Which operators carry a lower bound: 8 electrons in 6 orbitals of carbamic acid with its C–O3 bond stretched to 1.40 Å

Carbamic acid (CH₃NO₂, SMILES NC(=O)O, with its heavy atoms numbered from the left), with its C–O3 bond stretched from 1.20 to 1.40 Å. It lies in the xy plane. Bond lengths in Å: N–C 1.35. We keep 8 electrons in 6 delocalized RHF/cc-pVDZ orbitals, named by their main parts, and freeze the other 24. Filled in the mean field: 1 = σ(C–O3), 2 = pz(N) + πz(C–O3), 3 = p(O3), 4 = pz(N) − πz(C–O3). Empty: 5 = πz*(N–C–O3), 6 = σ*(C–O3).

Let a_p and b_p remove an up and a down electron from orbital p, and E_pq = a_p†a_q + b_p†b_q. Then H = Σ h_pq E_pq + ½ Σ (pq|rs) (E_pq E_rs − δ_qr E_ps) is defined by these rounded integrals, with h_pq = h_qp and (pq|rs) = (qp|rs) = (rs|pq). Any others are set to zero. That can drop small repulsion integrals. With that and the rounding, this H is only a model of the active space. Energies are in millihartree.
h11 = −4596, h22 = −2971, h33 = −3969, h44 = −3541, h55 = −2918, h66 = −3509, h13 = 25, h16 = 465, h24 = 569, h25 = 7, h36 = 9, h45 = 413
(11|11) = 798, (11|22) = 377, (11|33) = 599, (11|44) = 509, (11|55) = 496, (11|66) = 716, (22|22) = 459, (22|33) = 316, (22|44) = 379, (22|55) = 409, (22|66) = 374, (33|33) = 725, (33|44) = 529, (33|55) = 380, (33|66) = 589, (44|44) = 509, (44|55) = 389, (44|66) = 501, (55|55) = 519, (55|66) = 496, (66|66) = 696
(12|12) = 21, (13|13) = 49, (14|14) = 39, (15|15) = 26, (16|16) = 187, (23|23) = 7, (24|24) = 143, (25|25) = 81, (26|26) = 12, (34|34) = 25, (35|35) = 7, (36|36) = 30, (45|45) = 82, (46|46) = 22, (56|56) = 36
(11|16) = −48, (11|24) = −136, (11|25) = −44, (11|45) = −65, (22|13) = −11, (22|16) = 23, (22|24) = 73, (22|25) = 24, (22|36) = −4, (22|45) = 43, (33|16) = −156, (33|24) = −162, (33|25) = 27, (33|45) = −133, (44|16) = −97, (44|24) = −84, (44|25) = 44, (44|45) = −81, (55|16) = 61, (55|24) = −23, (55|25) = −68, (55|45) = 13, (66|16) = −57, (66|24) = −127, (66|25) = −38, (66|45) = −72
(12|14) = −26, (12|15) = −11, (12|46) = 7, (12|56) = −24, (13|24) = −6, (13|36) = −27, (14|15) = 5, (14|46) = −18, (14|56) = 27, (15|26) = −16, (15|46) = 14, (15|56) = 21, (16|24) = 63, (16|25) = −64, (16|45) = 82, (23|34) = −12, (23|35) = 5, (24|25) = 27, (24|45) = 93, (25|45) = −14, (26|46) = −13, (26|56) = −9, (34|35) = −11, (46|56) = −4

E₀ is the lowest energy of this finite-basis H for 8 electrons with total spin 0. ⟨H⟩ is linear in the moments γ_pq = ⟨E_pq⟩ and Γ(pq|rs) = ⟨E_pq E_rs⟩ − δ_qr γ_ps, the spin-free one- and two-electron reduced density matrices (RDMs). As H is real, we can take the state to be real, with γ_pq = γ_qp and Γ(pq|rs) = Γ(rs|pq) = Γ(qp|sr). Minimizing ⟨H⟩ over all values of the moments that meet a chosen set of necessary conditions is a semidefinite program, and gives a lower bound (the variational 2-RDM method, or bootstrap).

Our operators are the excitations E_pq, the triplet excitations M_pq = √6 b_p†a_q, the singlet pairs S_pq = b_q a_p + b_p a_q, the triplet pairs T_pq = √6 a_q a_p, the hole pairs S† and T†, and c_p = √2 a_p and c†. The square roots only clear fractions. Averaging a state over all directions of its spin leaves γ and Γ unchanged, so we always do so, for trial states too. Then γ and Γ determine the averages of our operators' products. Normal ordering gives
⟨E_pq†E_rs⟩ = δ_pr γ_qs + Γ(qp|rs)
⟨M_pq†M_rs⟩ = 3δ_pr γ_qs − Γ(qp|rs) − 2Γ(qs|rp)
⟨S_pq†S_rs⟩ = Γ(pr|qs) + Γ(ps|qr)
⟨T_pq†T_rs⟩ = Γ(pr|qs) − Γ(ps|qr)
For holes, add 2δ_pq w_rs + 2δ_rs w_pq − δ_ps w_rq − δ_rq w_ps to each Γ(pq|rs), where w = δ − γ.

The N-representability conditions that we impose are:
- Sum rules, two for the number of electrons and one for the total spin: R = Σ γ_pp − 8, R_pq = Σ_r Γ(pq|rr) − 7γ_pq and V_pq = Σ_r Γ(pr|rq) + 2γ_pq are zero.
- Box bounds: 0 ≤ γ_pp ≤ 2, 0 ≤ Γ(pp|qq) ≤ 4, and any other γ is within ±1 and Γ within ±2.
- ⟨A†A⟩ ≥ 0 for each single operator A above.
- The square O†O has ⟨O†O⟩ ≥ 0 for every real combination O of the operators in a chosen basis, so that their moment matrix ⟨A†B⟩ is positive semidefinite. It has a block for each type of operator, and the constant 1 counts as type E. Complete blocks give the P (S, T), Q (S†, T†) and G (E, M) conditions.

This H is small enough to diagonalize, so we do that first. To make a trial state, we take the main kets of the exact lowest state, and optimize and round their amplitudes. This trial state, which we don't normalize, gives an upper bound. In its kets, pq creates the singlet pair a_p†b_q† + a_q†b_p†, and pp creates a_p†b_p†.
ψ = 500|11 22 33 44⟩ − 45|11 22 33 55⟩ − 40|22 33 44 66⟩ − 33|11 33 44 55⟩ + 28|11 22 33 45⟩ − 19|16 22 33 45⟩ − 17|11 25 33 44⟩ + 11|16 25 33 44⟩ − 10|11 22 44 66⟩ − 10|11 24 33 55⟩ − 8|11 22 33 66⟩ + 8|14 22 33 56⟩ − 7|12 33 44 56⟩ + 7|16 22 33 55⟩ − 6|16 22 33 44⟩ − 6|22 33 44 55⟩ − 5|11 24 33 66⟩ + 5|22 33 55 66⟩ − 4|11 33 44 66⟩ + 4|33 44 55 66⟩ + 3|16 24 33 55⟩
Its energy is U ≈ −17446.336, and its correlation energy, counted from its first ket, is 51. The orbitals hold 1.97, 1.98, 2.00, 1.97, 0.05 and 0.03 electrons. By the gap we mean U minus the lower bound, and by a gain or loss a rise or fall of the lower bound. We also use E₀ to judge our progress and decide when to stop.

We start with all 157 operators in the basis. The bound is then −17448.276, and the gap is 1.940. Adding the T1 and T2 conditions as well, ⟨O†O + OO†⟩ ≥ 0 for every cubic O, would leave 0.288. The question is which of our operators the bound needs, if we let the gap grow to a limit of about 6.5. Choices are made before rounding, and ties or very near ties are broken arbitrarily. Gains, losses and computed bounds follow from the rounded gaps, so a very small gain or loss shows as zero. Moments, matrix entries, weights and other diagnostics are each rounded from unrounded values, so they can disagree in the last digits, or show as zero when small. Numbers are computed in floating point unless they are called proved. Proved bounds are rounded outwards, and the windows between them come from the printed numbers, as do percentages. By the minimizer we mean the optimal moments, taken near their analytic centre if they aren't unique.

Leaving aside the smallest blocks:
block | operators | gap without it | gap with no other block
E | 37 | 122.0 | 58.2
M | 36 | 3.61 | 1211
S | 21 | 3.02 | 5485
S† | 21 | 10.98 | 4143
T | 15 | 1.940 | 11284
T† | 15 | 3.27 | 11259

The dual solution is a certificate: it writes ⟨H⟩ as the bound plus nonnegative terms, such as weighted squares. A term's slack is its value in ψ, so the slacks add up to the gap and show where the bound, or ψ, falls short. In a tight certificate, an operator's square can therefore have a large weight only if the operator nearly annihilates ψ. A certificate's split into squares isn't unique, so squares that we quote in different places can come from different splits.

These are some of the certificate's main squares:
weight | operator | slack
517 | E16 + 0.27 E55 + 0.23 E22 − 0.76 + … | 0.62
85 | S11† + 0.28 S22† + 0.14 S44† + 0.11 S36† + … | 0.02
76 | E56 − 0.7 E21 + 0.53 E41 − 0.39 E46 + … | 0.24
71 | E25 − 0.45 E45 − 0.34 E66 + 1.1 + … | 0.12
67 | M25 + 0.37 M45 − 0.37 M16 + 0.1 M66 + … | 0.07
60 | M11 + 0.98 M66 + 0.93 M55 + 0.87 M44 + … | 0.005
45 | M45 + 0.63 M16 + 0.26 M44 − 0.21 M55 + … | 0.05
Since E16 puts an electron into the nearly full σ(C–O3), it nearly annihilates ψ, and its square averages to only 0.037 there.
Since S11† puts an electron into the nearly full σ(C–O3), it nearly annihilates ψ, and its square averages to only 0.026 there.
The sum M11 + M66 is √6 times the spin-lowering operator of σ(C–O3) and σ*(C–O3) together, whose spins largely cancel: its square averages to 0.010 in ψ, against 0.040 for M11 alone.

Losses from leaving out sum rules instead: the R_pp → 0.000; the other R_pq → 0.000; the spin rules → 0.260; all but R → 0.866.

We first remove the whole of blocks T, c and c†, which leaves a gap of 1.940. We then try removing each operator in turn, and drop E23, E32, E33, E34, E35, E43, E53, M11, M12, M13, M14, M15, M21, M23, M26, M31, M32, M33, M34, M35, M36, M41, M42, M43, M46, M51, M53, M56, M62, M63, M64, M65, S12, S13, S14, S15, S16, S23, S26, S34, S35, S36, S46, S56, S26†, T13†, T24† and T36†, which add little. That leaves a gap of 1.970. From here we remove one operator at a time. Removing an operator is like adding an infinite ε to its diagonal entry in the moment matrix. As ε grows, the bound falls at the rate Z, the operator's diagonal entry in the certificate's Gram matrix. But Z shrinks as other operators take over, at first over the range r = −Z/(dZ/dε). So Zr is a rough guide to the loss. It is usually too low, and far too low if the others can't take over fully. One extra solve gives Z and r for every operator, from the interior-point solver's Hessian on the central path at a barrier weight of gap/200. The first time, we try every removal by solving again. After that we try the four with the least Zr, five at random, and those that lost least when last tried. We take the one that loses least, and the tables show it with a random sample of the others that we tried.

Next we remove these, with the gap after each: S45 → 1.975; E13 → 1.987; E31 → 1.998.

With 79 operators left, the gap is 1.998. We try 8 removals.
operator | Z | r | Zr | loss
E12 | 5.4 | 0.013 | 0.070 | 0.182
M22 | 1.7 | 0.010 | 0.017 | 0.022
M24 | 1.7 | 0.012 | 0.020 | 0.020
M52 | 0.29 | 1.7 | 0.49 | 1.04
S25 | 0.42 | 0.043 | 0.018 | 0.018
S13† | 86 | 0.00055 | 0.047 | 0.280
T14† | 3.7 | 0.0051 | 0.019 | 24.00
T25† | 114 | 0.010 | 1.1 | 1.01
We remove S25, which takes a singlet pair from pz(N) + πz(C–O3) and πz*(N–C–O3).

Next we remove M24, which leaves a gap of 2.034.

With 77 operators left, the gap is 2.034. We try 12 removals, and show 5.
operator | Z | r | Zr | loss
E63 | 0.066 | 0.76 | 0.050 | 0.051
M22 | 1.9 | 0.010 | 0.019 | 0.027
M44 | 2.8 | 0.012 | 0.034 | 0.065
S11† | 86 | 0.040 | 3.4 | 90.6
T14† | 3.8 | 0.0044 | 0.017 | 24.01
We remove M22, which flips the spin in pz(N) + πz(C–O3). That makes the constant matter more: its loss rises from 0.800 to 1.13.

With 76 operators left, the gap is 2.061. We try 11 removals, and show 7.
operator | Z | r | Zr | loss
E11 | 18 | 0.0061 | 0.11 | 0.337
M44 | 1.4 | 0.018 | 0.025 | 0.040
M55 | 3.8 | 0.020 | 0.076 | 0.137
S22 | 0.074 | 2.0 | 0.15 | 0.293
S15† | 2.6 | 0.013 | 0.034 | 0.098
T35† | 16 | 0.0056 | 0.090 | 0.058
T56† | 0.12 | 1.5 | 0.18 | 0.168
We remove M44, which flips the spin in pz(N) − πz(C–O3). That makes the constant matter more: its loss rises from 1.13 to 1.60.

With 75 operators left, the gap is 2.101. We try 13 removals, and show 6.
operator | Z | r | Zr | loss
E62 | 0.054 | 1.1 | 0.059 | 0.104
E63 | 0.070 | 0.78 | 0.055 | 0.057
E66 | 12 | 0.0049 | 0.059 | 0.244
S46† | 9.0 | 0.016 | 0.14 | 0.229
T14† | 3.5 | 0.0048 | 0.017 | 24.01
T23† | 28 | 0.0034 | 0.10 | 24.17
We remove E63, which moves an electron from p(O3) to σ*(C–O3). That makes S66† matter more: its loss rises from 3.44 to 5.46.
The new minimizer has Γ(36|63) = −0.0300 (−0.0270 in ψ; coefficient 30 in ⟨H⟩, counting every term with this moment), Γ(36|36) = −0.054 (−0.038 in ψ; coefficient 30 in ⟨H⟩), γ33 = 2.00 and γ66 = 0.0303. For O = E36 + 0.03 E63,
⟨O†O⟩ = [γ66 + Γ(36|63)] + 0.0009[γ33 + Γ(36|63)] + 0.06Γ(36|36) = 0.00030 + 0.00177 − 0.00324 = −0.00117, against 0.00024 in ψ.

With 74 operators left, the gap is 2.158. We try 16 removals, and show 6.
operator | Z | r | Zr | loss
S22 | 0.073 | 2.0 | 0.15 | 0.295
S15† | 3.7 | 0.015 | 0.056 | 0.147
S36† | 54 | 0.00085 | 0.046 | 0.266
T14† | 3.1 | 0.0054 | 0.017 | 24.01
T35† | 19 | 0.0057 | 0.11 | 0.088
T46† | 9.2 | 0.021 | 0.19 | 0.189
We remove T35†, which puts a triplet pair into p(O3) and πz*(N–C–O3). That makes the constant matter more: its loss rises from 1.59 to 4.51.
The new minimizer has γ55 = 0.053 (0.048 in ψ) and Γ(33|45) = 0.195 (0.191 in ψ; coefficient −266 in ⟨H⟩). For A = T34† and B = T35†,
⟨A†A⟩ = 6 − 3γ33 − 3γ44 + Γ(33|44) − Γ(34|43) = 0
⟨A†B⟩ = −3γ45 + Γ(33|45) − Γ(34|53) = 0.0032, ⟨B†B⟩ = 6 − 3γ33 − 3γ55 + Γ(33|55) − Γ(35|53) = 0
So O = A − B has ⟨O†O⟩ = −0.0064, against 0.0023 in ψ.

With 73 operators left, the gap is 2.246. We try 14 removals, and show 8.
operator | Z | r | Zr | loss
E24 | 15 | 0.011 | 0.17 | 2.59
E64 | 0.048 | 0.92 | 0.044 | 0.080
M55 | 5.9 | 0.042 | 0.25 | 0.403
M66 | 2.9 | 0.032 | 0.093 | 0.168
S33 | 0.066 | 2.4 | 0.16 | 0.238
S56† | 0.69 | 1.0 | 0.69 | 0.76
T12† | 4.0 | 0.0080 | 0.032 | 68.0
T26† | 11 | 0.015 | 0.17 | 0.157
We remove E64, which moves an electron from pz(N) − πz(C–O3) to σ*(C–O3). That makes S44 matter more: its loss rises from 0.689 to 0.99.

Next we remove E62, which leaves a gap of 2.424.

With 71 operators left, the gap is 2.424. We try 13 removals, and show 6.
operator | Z | r | Zr | loss
M66 | 3.5 | 0.030 | 0.11 | 0.204
S15† | 2.4 | 0.014 | 0.034 | 6.06
T12† | 4.1 | 0.010 | 0.041 | 68.0
T14† | 3.4 | 0.0065 | 0.022 | 24.01
T26† | 11 | 0.015 | 0.17 | 0.165
T34† | 31 | 0.0010 | 0.031 | 24.09
We remove T26†, which puts a triplet pair into pz(N) + πz(C–O3) and σ*(C–O3).
The new minimizer has Γ(23|62) = 0.04 (0.00 in ψ; coefficient 0 in ⟨H⟩) and Γ(22|36) = −0.017 (0.000 in ψ; coefficient −8 in ⟨H⟩). For A = T23† and B = T26†,
⟨A†A⟩ = 6 − 3γ22 − 3γ33 + Γ(22|33) − Γ(23|32) = 0.000
⟨A†B⟩ = −3γ36 + Γ(22|36) − Γ(23|62) = −0.030, ⟨B†B⟩ = 6 − 3γ22 − 3γ66 + Γ(22|66) − Γ(26|62) = 0.04
So O = A + 0.5B has ⟨O†O⟩ = −0.020, against 0.010 in ψ.

With 70 operators left, the gap is 2.589. We try 13 removals, and show 8.
operator | Z | r | Zr | loss
E12 | 3.4 | 0.021 | 0.071 | 0.185
M66 | 4.8 | 0.035 | 0.17 | 0.311
S22† | 79 | 0.056 | 4.4 | 15.86
S35† | 10 | 0.0035 | 0.035 | 6.04
S45† | 56 | 0.011 | 0.62 | 46.6
S56† | 0.68 | 0.89 | 0.61 | 0.75
T46† | 11 | 0.016 | 0.18 | 0.056
T56† | 0.053 | 1.4 | 0.074 | 0.053
We remove T56†, which puts a triplet pair into πz*(N–C–O3) and σ*(C–O3).
The new minimizer has γ55 = 0.053 (0.048 in ψ) and Γ(14|56) = −0.029 (−0.023 in ψ; coefficient 54 in ⟨H⟩). For A = T15†, B = T46† and C = T56†,
⟨A†A⟩ = 6 − 3γ11 − 3γ55 + Γ(11|55) − Γ(15|51) = 0.054
⟨A†B⟩ = Γ(14|56) − Γ(16|54) = −0.0604, ⟨B†B⟩ = 6 − 3γ44 − 3γ66 + Γ(44|66) − Γ(46|64) = 0.083
⟨A†C⟩ = 3γ16 + Γ(15|56) − Γ(16|55) = −0.083, ⟨B†C⟩ = −3γ45 + Γ(45|66) − Γ(46|65) = −0.30, ⟨C†C⟩ = 6 − 3γ55 − 3γ66 + Γ(55|66) − Γ(56|65) = 5.78
So O = A + 0.9B + 0.06C has ⟨O†O⟩ = −0.0090, against 0.014 in ψ.

Next we remove these, with the gap after each: T15† → 2.642; T46† → 2.646.

With 67 operators left, the gap is 2.646. We try 16 removals, and show 7.
operator | Z | r | Zr | loss
E12 | 3.4 | 0.020 | 0.068 | 0.203
E36 | 31 | 0.0036 | 0.11 | 30.5
E66 | 31 | 0.020 | 0.62 | 3.56
S24 | 0.16 | 1.8 | 0.29 | 0.52
S35† | 10 | 0.0032 | 0.032 | 6.04
S46† | 7.1 | 0.012 | 0.085 | 0.104
T12† | 2.2 | 0.020 | 0.044 | 68.1
We remove S46†, which puts a singlet pair into pz(N) − πz(C–O3) and σ*(C–O3).
The new minimizer has Γ(34|46) = 0.025 (0.000 in ψ; coefficient 0 in ⟨H⟩) and γ36 = −0.011 (0.000 in ψ; coefficient 18 in ⟨H⟩). For A = S34† and B = S46†,
⟨A†A⟩ = 2 − γ33 − γ44 + Γ(33|44) + Γ(34|43) = 0.000
⟨A†B⟩ = −γ36 + Γ(34|46) + Γ(36|44) = 0.014, ⟨B†B⟩ = 2 − γ44 − γ66 + Γ(44|66) + Γ(46|64) = 0.017
So O = A − 0.6B has ⟨O†O⟩ = −0.011, against 0.0085 in ψ.

Next we remove E12, which leaves a gap of 2.949.

With 65 operators left, the gap is 2.949. We try 18 removals, and show 6.
operator | Z | r | Zr | loss
E21 | 57 | 0.021 | 1.2 | 30.3
E65 | 6.5 | 0.052 | 0.34 | 1.79
E66 | 28 | 0.022 | 0.62 | 4.42
S33 | 0.082 | 2.6 | 0.21 | 0.27
S35† | 10 | 0.0030 | 0.030 | 6.07
T14† | 1.3 | 0.026 | 0.034 | 23.99
We remove S33, which takes a singlet pair from p(O3). That makes S66† matter more: its loss rises from 5.95 to 62.4.
The new minimizer has Γ(36|36) = −0.078 (−0.04 in ψ; coefficient 30 in ⟨H⟩), Γ(56|56) = 0.0100 (0.006 in ψ; coefficient 36 in ⟨H⟩), Γ(11|11) = 1.96, Γ(13|13) = 0.01, Γ(15|15) = −0.038, Γ(16|16) = −0.1543, Γ(33|33) = 2.00, Γ(35|35) = −0.015, Γ(55|55) = 0.025 and Γ(66|66) = 0.0150. For O = S66 − 0.2 S55 + 0.07 S11 + 0.04 S33,
⟨O†O⟩ = 2Γ(66|66) + 0.08Γ(55|55) + 0.0098Γ(11|11) + 0.0032Γ(33|33) − 0.8Γ(56|56) + 0.28Γ(16|16) + 0.16Γ(36|36) − 0.056Γ(15|15) − 0.032Γ(35|35) + 0.0112Γ(13|13) = 0.0576 (diagonal) − 0.0610 (cross terms) = −0.0034, against 0.0029 in ψ.

With 64 operators left, the gap is 3.22. We try 12 removals, and show 5.
operator | Z | r | Zr | loss
E11 | 40 | 0.023 | 0.92 | 63.5
M55 | 6.9 | 0.049 | 0.34 | 0.65
M66 | 7.0 | 0.047 | 0.33 | 0.58
S55 | 25 | 0.028 | 0.70 | 1.54
S23† | 41 | 0.0039 | 0.16 | 55.9
We remove M66, which flips the spin in σ*(C–O3).
The new minimizer has Γ(55|66) = 0.043 (0.014 in ψ) and Γ(16|66) = −0.002 (0.002 in ψ; coefficient −114 in ⟨H⟩). For A = M16, B = M66, C = M55 and D = M61,
⟨A†A⟩ = 3γ66 − 2Γ(11|66) − Γ(16|61) = 0.048
⟨A†B⟩ = −3Γ(16|66) = 0.006, ⟨B†B⟩ = 3γ66 − 3Γ(66|66) = 0.051
⟨A†C⟩ = −2Γ(15|56) − Γ(16|55) = 0.021, ⟨B†C⟩ = −Γ(55|66) − 2Γ(56|65) = −0.054, ⟨C†C⟩ = 3γ55 − 3Γ(55|55) = 0.092
⟨A†D⟩ = −3Γ(16|16) = 0.457, ⟨B†D⟩ = 3γ16 − 3Γ(16|66) = −0.11, ⟨C†D⟩ = −2Γ(15|56) − Γ(16|55) = 0.02, ⟨D†D⟩ = 3γ11 − 2Γ(11|66) − Γ(16|61) = 5.86
So O = A − 0.8B − 0.6C − 0.1D has ⟨O†O⟩ = −0.021, against 0.021 in ψ.

With 63 operators left, the gap is 3.80. We try 13 removals, and show 5.
operator | Z | r | Zr | loss
M55 | 3.3 | 0.064 | 0.21 | 0.40
S13† | 58 | 0.0012 | 0.070 | 6.19
S15† | 6.7 | 0.0057 | 0.038 | 6.00
S45† | 61 | 0.011 | 0.67 | 46.9
T12† | 2.6 | 0.023 | 0.060 | 68.0
We remove M55, which flips the spin in πz*(N–C–O3).
The new minimizer has Γ(15|56) = −0.006 (0.005 in ψ; coefficient 42 in ⟨H⟩) and Γ(11|66) = 0.021 (0.017 in ψ). For A = M16, B = M55, C = M45 and D = M61,
⟨A†A⟩ = 3γ66 − 2Γ(11|66) − Γ(16|61) = 0.0476
⟨A†B⟩ = −2Γ(15|56) − Γ(16|55) = 0.0360, ⟨B†B⟩ = 3γ55 − 3Γ(55|55) = 0.088
⟨A†C⟩ = −2Γ(14|56) − Γ(16|54) = 0.0236, ⟨B†C⟩ = −3Γ(45|55) = 0.0567, ⟨C†C⟩ = 3γ55 − 2Γ(44|55) − Γ(45|54) = 0.066
⟨A†D⟩ = −3Γ(16|16) = 0.461, ⟨B†D⟩ = −2Γ(15|56) − Γ(16|55) = 0.036, ⟨C†D⟩ = −2Γ(15|46) − Γ(16|45) = 0.143, ⟨D†D⟩ = 3γ11 − 2Γ(11|66) − Γ(16|61) = 5.86
So O = A − 0.5B + 0.3C − 0.08D has ⟨O†O⟩ = −0.0036, against 0.0095 in ψ.

With 62 operators left, the gap is 4.20. We try 16 removals, and show 9.
operator | Z | r | Zr | loss
E14 | 4.9 | 0.021 | 0.10 | 28.2
M45 | 21 | 0.016 | 0.34 | 1.27
S22 | 0.19 | 2.3 | 0.44 | 0.89
S24 | 0.21 | 1.5 | 0.32 | 0.59
S16† | 10 | 0.030 | 0.30 | 140.5
S56† | 0.87 | 1.0 | 0.87 | 1.18
T12† | 3.0 | 0.021 | 0.063 | 68.0
T25† | 95 | 0.019 | 1.8 | 1.47
T34† | 33 | 0.0025 | 0.083 | 24.31
We remove S24, which takes a singlet pair from pz(N) + πz(C–O3) and pz(N) − πz(C–O3).
The new minimizer has Γ(26|46) = 0.08 (0.02 in ψ; coefficient −26 in ⟨H⟩). For A = S66, B = S24, C = S11 and D = S22,
⟨A†A⟩ = 2Γ(66|66) = 0.0289
⟨A†B⟩ = 2Γ(26|46) = 0.159, ⟨B†B⟩ = Γ(22|44) + Γ(24|42) = 1.95
⟨A†C⟩ = 2Γ(16|16) = −0.304, ⟨B†C⟩ = 2Γ(12|14) = −0.01, ⟨C†C⟩ = 2Γ(11|11) = 3.92
⟨A†D⟩ = 2Γ(26|26) = −0.12, ⟨B†D⟩ = 2Γ(22|24) = 0.03, ⟨C†D⟩ = 2Γ(12|12) = 0.01, ⟨D†D⟩ = 2Γ(22|22) = 3.94
So O = A − 0.1B + 0.08C + 0.03D has ⟨O†O⟩ = −0.011, against 0.017 in ψ.

With 61 operators left, the gap is 4.79. We try 12 removals, and show 8.
operator | Z | r | Zr | loss
E26 | 73 | 0.016 | 1.2 | 29.7
E55 | 88 | 0.038 | 3.3 | 231.7
S11 | 0.23 | 1.4 | 0.32 | 0.69
S22 | 0.22 | 2.1 | 0.46 | 0.86
S55 | 24 | 0.040 | 1.0 | 1.57
S13† | 82 | 0.0027 | 0.22 | 7.99
S56† | 0.91 | 0.95 | 0.86 | 1.13
T12† | 3.3 | 0.019 | 0.063 | 68.0
We remove S11, which takes a singlet pair from σ(C–O3).
The new minimizer has Γ(26|26) = −0.074 (−0.02 in ψ; coefficient 12 in ⟨H⟩), Γ(66|66) = 0.0108 (0.014 in ψ), Γ(11|11) = 1.96, Γ(12|12) = 0.01, Γ(16|16) = −0.156 and Γ(22|22) = 1.97. For O = S66 + 0.1 S11 + 0.04 S22,
⟨O†O⟩ = 2Γ(66|66) + 0.02Γ(11|11) + 0.0032Γ(22|22) + 0.4Γ(16|16) + 0.16Γ(26|26) + 0.016Γ(12|12) = 0.0216 + 0.0392 + 0.0063 − 0.0624 − 0.0118 + 0.0002 = −0.0069, against 0.0094 in ψ.

With 60 operators left, the gap is 5.48. We try 13 removals, and show 7.
operator | Z | r | Zr | loss
E24 | 21 | 0.014 | 0.29 | 33.6
E51 | 0.80 | 1.4 | 1.1 | 2.12
M16 | 73 | 0.042 | 3.1 | 3.03
S22 | 0.19 | 1.8 | 0.34 | 0.66
S56† | 0.93 | 0.94 | 0.87 | 1.03
T12† | 3.2 | 0.020 | 0.064 | 68.0
T14† | 1.9 | 0.022 | 0.042 | 24.00
We remove S22, which takes a singlet pair from pz(N) + πz(C–O3).
The new minimizer has Γ(56|56) = −0.003 (0.006 in ψ; coefficient 36 in ⟨H⟩), Γ(26|26) = −0.08 (−0.02 in ψ; coefficient 12 in ⟨H⟩), Γ(55|55) = 0.022 (0.027 in ψ), Γ(22|22) = 1.97, Γ(24|24) = 0.02, Γ(25|25) = −0.151, Γ(44|44) = 1.94, Γ(45|45) = −0.183, Γ(46|46) = −0.05 and Γ(66|66) = 0.012. For O = S55 + 0.6 S66 + 0.1 S22 + 0.1 S44,
⟨O†O⟩ = 2Γ(55|55) + 0.72Γ(66|66) + 0.02Γ(22|22) + 0.02Γ(44|44) + 2.4Γ(56|56) + 0.4Γ(25|25) + 0.4Γ(45|45) + 0.24Γ(26|26) + 0.24Γ(46|46) + 0.04Γ(24|24) = 0.131 (diagonal) − 0.171 (cross terms) = −0.040, against 0.027 in ψ.

Every removal that we try now would take the gap past our limit, so we stop. A check of all the removals shows that the cheapest, of S44, would raise it to 6.55. We end with these 59 operators, for which the bound is −17452.48 and the gap is 6.14:
Block E: all but E12, E13, E23, E31, E32, E33, E34, E35, E43, E53, E62, E63 and E64
Block M: M16, M25, M45, M52, M54, M61
Block S: S44, S55, S66
Block S†: all but S26† and S46†
Block T†: T12†, T14†, T16†, T23†, T25†, T34†, T45†

Losses don't add. Two operators that can stand in for each other lose more together than the sum, and two that need each other lose less. We try a random 40 of the 1062 pairs that share an orbital or a block. These are the three that lose most relative to the sum, the two that lose least, and two more at random:
A | B | without A | without B | without both
E21 | E22 | 29.8 | 285.7 | 644
E25 | E45 | 25.9 | 55.1 | 140.9
E26 | S36† | 29.8 | 5.73 | 141.0
E41 | T16† | 2.42 | 0.93 | 2.90
E42 | E44 | 21.95 | 1.01 | 90.0
E51 | E65 | 2.02 | 1.95 | 3.38
S34† | S36† | 30.1 | 5.73 | 32.3

The sum-of-squares certificate for the conditions that we chose, rounded to rational numbers and verified in exact arithmetic, proves E₀ ≥ −17452.48. These are some of its main squares:
weight | operator | slack
532 | E16 + 0.29 E55 + 0.23 E22 − 0.83 + … | 0.8
116 | E25 − 0.34 E11 − 0.34 E55 + 1.81 + … | 0.2
90 | E45 + 0.57 E55 + 0.55 E22 − 2.23 + … | 0.4
88 | M16 − 0.23 M25 + 0.14 M45 − 0.09 M61 + … | 0.2
77 | S22† + 0.31 S44† − 0.21 S45† + 0.14 S11† + … | 0.5
70 | E56 − 0.91 E21 + 0.64 E41 + 0.5 E15 + … | 0.7
To see why M16 and M61 go together, note that M16|22 33 44 66⟩ = −M61|11 22 33 44⟩. These kets have amplitudes −40 and 500 in ψ, so they cancel in M16 − 0.08 M61. Its square averages to 0.0030 in ψ, against 0.040 for M16 alone.

With the trial state, we have proved −17452.48 ≤ E₀ ≤ −17446.33, a window of 6.15, or 12% of ψ's correlation energy. Our earlier diagonalization gave E₀ ≈ −17446.52, so the lower bound is off by 5.96 and the upper by 0.19.